Ground-state bootstrap of two coupled Kerr oscillators

Bosonic modes a and b have, with no cut-off on the number of quanta,
  H = a†²a² + 2a†a + b†²b² − 3b†b − 0.25(a†b + b†a).
Bound its lowest eigenvalue E₀ on both sides.

Bounds, including derived ones, are rounded outwards (lower ones down, upper ones up). Widths, growth factors and percentages come from the printed numbers.

H conserves a†a + b†b. Means are taken in a ground state, averaged over all phase rotations that fix H and complex conjugation, so they are real. The equations of motion are
  [a, H] = 2a†a² + 2a − 0.25b
  [b, H] = 2b†b² − 0.25a − 3b
Stationarity, ⟨[O, H]⟩ = 0, gives
  O = a†b: −2⟨a†b†a²⟩ + 2⟨b†²ab⟩ − 0.25⟨a†a⟩ − 5⟨b†a⟩ + 0.25⟨b†b⟩ = 0
No operator lowers the ground energy, so ⟨O†[H, O]⟩ ≥ 0:
  O = a: −2⟨a†²a²⟩ − 2⟨a†a⟩ + 0.25⟨b†a⟩ ≥ 0
  O = a†: 2⟨a†²a²⟩ + 6⟨a†a⟩ − 0.25⟨b†a⟩ + 2 ≥ 0
  O = b: −2⟨b†²b²⟩ + 0.25⟨b†a⟩ + 3⟨b†b⟩ ≥ 0
  O = b†: 2⟨b†²b²⟩ − 0.25⟨b†a⟩ + ⟨b†b⟩ − 3 ≥ 0
  O = a†a: 0.25⟨b†a⟩ ≥ 0
  O = a†b: 2⟨a†²b†a²b⟩ − 2⟨a†b†²ab²⟩ + 0.25⟨a†b†a²⟩ + 9⟨a†b†ab⟩ − 0.25⟨b†²ab⟩ − 2⟨b†²b²⟩ + 0.25⟨b†a⟩ + 5⟨b†b⟩ ≥ 0

For a short certificate, H equals −4.08 + v†Gv, where the positive pivots of G's Gaussian elimination show that it is a sum of squares:
  v = (b†b, b†a, a†b, a†a, 1), G = [1, −0.094, 0.094, −0.1762, −2.0092; −0.094, 0.334, 0, 0.0938, 0.128; 0.094, 0, 0.0184, −0.0938, −0.1902; −0.1762, 0.0938, −0.0938, 1, 0.333; −2.0092, 0.128, −0.1902, 0.333, 4.08], pivots ≈ 1.0, 0.33, 0.0093, 0.28, 0.032
So E₀ ≥ −4.08. With squares only, the optimum has ⟨(a†a + b†b − 2)(a†a + b†b − 3)⟩ = −0.024, which no whole number of quanta allows. Imposing the sign of such products, near the mean numbers that diagonalization gives for the Kerr modes and their total, closes 77% of its distance from the best upper bound found below.

By themselves, squares O†O with O above degree 2 add nothing, since their leading terms can't cancel. They count in the rows that impose both ⟨O†O⟩ ≥ 0 and ⟨O†[H, O]⟩ ≥ 0, which do not use the products. The table has the least and greatest ⟨H⟩ that the constraints allow, for all O up to a degree, from exactly checked semidefinite duals. The width between them is relative to 1.74, the best upper bound's gain over the best coherent state, whose energy is about −2.297.

constraints | free moments | lower | upper | width | seconds
squares only | 9 | −4.042027 | none | — | 0.03
squares and such products | 9 | −4.041447 | none | — | 0.05
both, degree 2 | 14 | −4.04197 | −1.14 | 1.7 | 0.1
both, degree 3 | 23 | −4.04185 | −3.80 | 0.14 | 0.2
both, degree 4 | 34 | −4.04127018 | −4.04127017 | 5.7×10⁻⁹ | 0.6

A trial state with 30 oscillator states a mode gives E₀ ≤ −4.04127017. With constraints left out at degree 3, each bound's distance from the opposite end of the best interval, [−4.04127018, −4.04127017], grows by the factor in brackets:

restriction | lower | upper
O above degree 2 only annihilates | −4.04191 (×1.1) | −1.14 (×12)
O above degree 2 has at most one creation operator | −4.04186 (×1.0) | −1.16 (×12)
no O above degree 2 mixes modes | −4.04195 (×1.2) | −3.77 (×1.1)
⟨O†[H, O]⟩ ≥ 0 only to degree 2, stationarity kept | −4.04186 (×1.0) | −1.16 (×12)
⟨O†O⟩ only to degree 2 | −4.04186 (×1.0) | −3.80 (×1.0)

With ⟨H⟩ at most the trial state's energy, the constraints bound other means, beside uncertified values.

mean of | certified at degree 3 | an optimum with squares only
a†a | [0.0134, 0.0148] | 0.014
b†b | [1.986, 2.035] | 2.01
a†²a² | [0.0000329, 0.0000402] | 0 within 10⁻⁴
a†b + b†a | [0.327, 0.346] | 0.34
a†b†ab | [0.0134, 0.0154] | 0.015

The best coherent state, rounded to a = 0.2 and b = 1.2, gives E₀ ≤ −2.284. On the Fock states |0, 2⟩, |1, 1⟩,
  H = [−4, −0.25√2; −0.25√2, −1],
and the vector (1, 0.12) gives E₀ ≤ −4.04106. The ratio ⟨a†²a²⟩/⟨a†a⟩² is in [0.150, 0.224], so the number distribution is narrower than Poisson's. The covariance of a†a and b†b is negative, in [−0.0168, −0.0112].